One hole at infinite repulsion on a tetrahedron

Three electrons, at most one to a site, move with the hopping T for each spin, whose one-particle matrix is also called T. For this Hamiltonian H, enclose the lowest eigenvalue E₀, and compare it with the fully polarized states, for
  (a) T = (c₁†c₂ + c₁†c₃ + c₁†c₄ + c₂†c₃ + c₂†c₄ + c₃†c₄ + h.c.)
  (b) T = (2c₁†c₂ + 3c₁†c₃ + 2c₁†c₄ + 2c₂†c₃ + 3c₂†c₄ + 2c₃†c₄ + h.c.)

(a) Split a state by the hole's site. Each hop maps one part unitarily onto another, so by Cauchy–Schwarz the energy is at least that of one particle whose amplitudes are the parts' norms, with every hopping negative (Nagaoka). For a positive vector, the least ratio of image to vector bounds that matrix from below. The negative hoppings map (1, 1, 1, 1) to (−3, −3, −3, −3), so E₀ ≥ −3.

Among polarized electrons the hole moves with −T. Here −T already has only negative hoppings, so a polarized state is a ground state. The amplitudes (1, 1, 1, 1) go to (−3, −3, −3, −3), and ⟨H⟩ = −12/4 = −3. The bounds meet, so E₀ = −3.

(b) The negative hoppings map (1, 1, 1, 1) to (−7, −7, −7, −7), so E₀ ≥ −7.

Here −T already has only negative hoppings, so a polarized state is a ground state. The amplitudes (1, 1, 1, 1) go to (−7, −7, −7, −7), and ⟨H⟩ = −28/4 = −7. The bounds meet, so E₀ = −7.